Casimir bounds for Fe₁₀Cr as an 11-site fragment of the body-centred cubic lattice

Sites 1…5, 7…11 are Fe³⁺ (s = 5/2); site 6 is Cr³⁺ (s = 3/2). H = Σ J Sᵢ·Sⱼ over 16 bonds (model values, cm⁻¹):
J = 12 on 3–6, 4–6, 6–8, 6–9
J = 10 on 1–3, 1–4, 2–3, 2–4, 3–5, 4–5, 7–8, 7–9, 8–10, 8–11, 9–10, 9–11
Bound E₀, the lowest of its 2.4×10⁸ energies, by splitting H into solvable pieces.

Bounds are rounded outwards (lower ones down, upper ones up). Gaps, the slack and its shares come from the printed numbers.

If H is a sum of pieces, E₀ is at least the sum of their lowest eigenvalues. S(A) sums the spins on the sites A, so S(A)² = Σ s(s+1) + 2Σ Sᵢ·Sⱼ. Two such spins of sizes a and b, coupled to c (written a ⊗ b → c), have S(A)·S(B) = [c(c+1) − a(a+1) − b(b+1)]/2. Images are under the 288 symmetries generated by (2 5), (10 11), (8 9), (7 10), (3 4), (1 2) and (1 7)(2 10)(3 8)(4 9)(5 11).

Minimizing each bond, E₀ ≥ −12×10×(5/2)×(5/2 + 1) − 4×12×(3/2)×(5/2 + 1) = −1302. That would need S₃·S(1,2,5,6) = −3×8.75 − 5.25 = −31.5, below its minimum −25.

A star is a site with some of its neighbours. A linear program shares the couplings among stars:
  10 S₃·S(1,2,5,6) ≥ −10×(5/2)×(9 + 1) = −250; likewise S₄·S(1,2,5,6), S₈·S(6,7,10,11) and S₉·S(6,7,10,11)
  2 S₆·S(3,4,8,9) ≥ −2×(3/2)×(10 + 1) = −33
Pairs in several pieces get their full J: 10 + 2 = 12 on 3–6 (and pairs equivalent by symmetry). So E₀ ≥ −4×250 − 33 = −1033. Bicliques such as S(3,4)·S(1,2,5,6) gain nothing.

Any state's mean energy bounds E₀ from above. A collinear state with 3, 4, 8, 9 down satisfies every bond and gives −12×62.5 − 4×45 = −930. In a coupled state Sᵢ acts as gᵢS(A) (projection theorem), with g = 1 at first. Joining A to B adds the energy K times the product S(A)·S(B), where K = Σ J gᵢgⱼ over the bonds between them:
  Align S(1,2,5,6) to 9: g = 1/6 for s = 3/2 and 5/18 for s = 5/2.
  Align S(3,4) to 5: g = 1/2.
  Align S(7,10,11) to 15/2: g = 1/3.
  Align S(8,9) to 5: g = 1/2.
  S(1,2,5,6) with S(3,4), 9 ⊗ 5 → 4: product (20 − 90 − 30)/2 = −50, K = 6×10×(5/18)×(1/2) + 2×12×(1/6)×(1/2) = 31/3, energy −1550/3; g scales by (90 − 50)/20 = 2 and −1.
  S(1…6) with S(7,10,11), 4 ⊗ 15/2 → 23/2: product (143.75 − 20 − 63.75)/2 = 30, K = 0, energy 0; g scales by (20 + 30)/143.75 = 8/23 and 15/23.
  S(1…7,10,11) with S(8,9), 23/2 ⊗ 5 → 13/2: product (48.75 − 143.75 − 30)/2 = −62.5, K = 2×12×(8/69)×(1/2) + 6×10×(5/23)×(1/2) = 182/23, energy −11375/23.
So E₀ ≤ −1550/3 − 11375/23 = −69775/69, with S = 13/2.

method | certified E₀ | relative gap to −1023.76
16 bonds | ≥ −1302.0 | 27%
+ 61 stars | ≥ −1033.0 | 0.90%
+ 22 bicliques | ≥ −1033.0 | 0.90%
+ mixtures of S(A)², S(B)², S(A)·S(B) on pairs, ≤ 6 connected sites, stars or bicliques (<0.1 s) | ≥ −1033.0 | 0.90%
SDP, ⟨O†O⟩ ≥ 0 for O linear in the spins (8 moments, <0.1 s) | ≥ −1325.0 | 29%
SDP, O quadratic (94 moments, 0.2 s) | ≥ −1024.37 | 0.060%
collinear | ≤ −930.0 | 9.2%
coupled | ≤ −1011.2 | 1.2%
matrix-product state (52 multiplets kept, S = 13/2, 3 s) | ≤ −1023.76 | 0

Uncertified ⟨Sᵢ·Sⱼ⟩, averaged over images, in the matrix-product state (coupled state in brackets): −6.97 (−6.87) on 1–3, −3.90 (−3.89) on 3–6. The last split's slack, −1023.76 + 1033 = 9.24, divides among its pieces by how far their means in that state (from unrounded correlations) exceed their minima:
piece | mean | minimum | share with images
10 S₃·S(1,2,5,6) | −248.13 | −250 | 81%
2 S₆·S(3,4,8,9) | −31.23 | −33 | 19%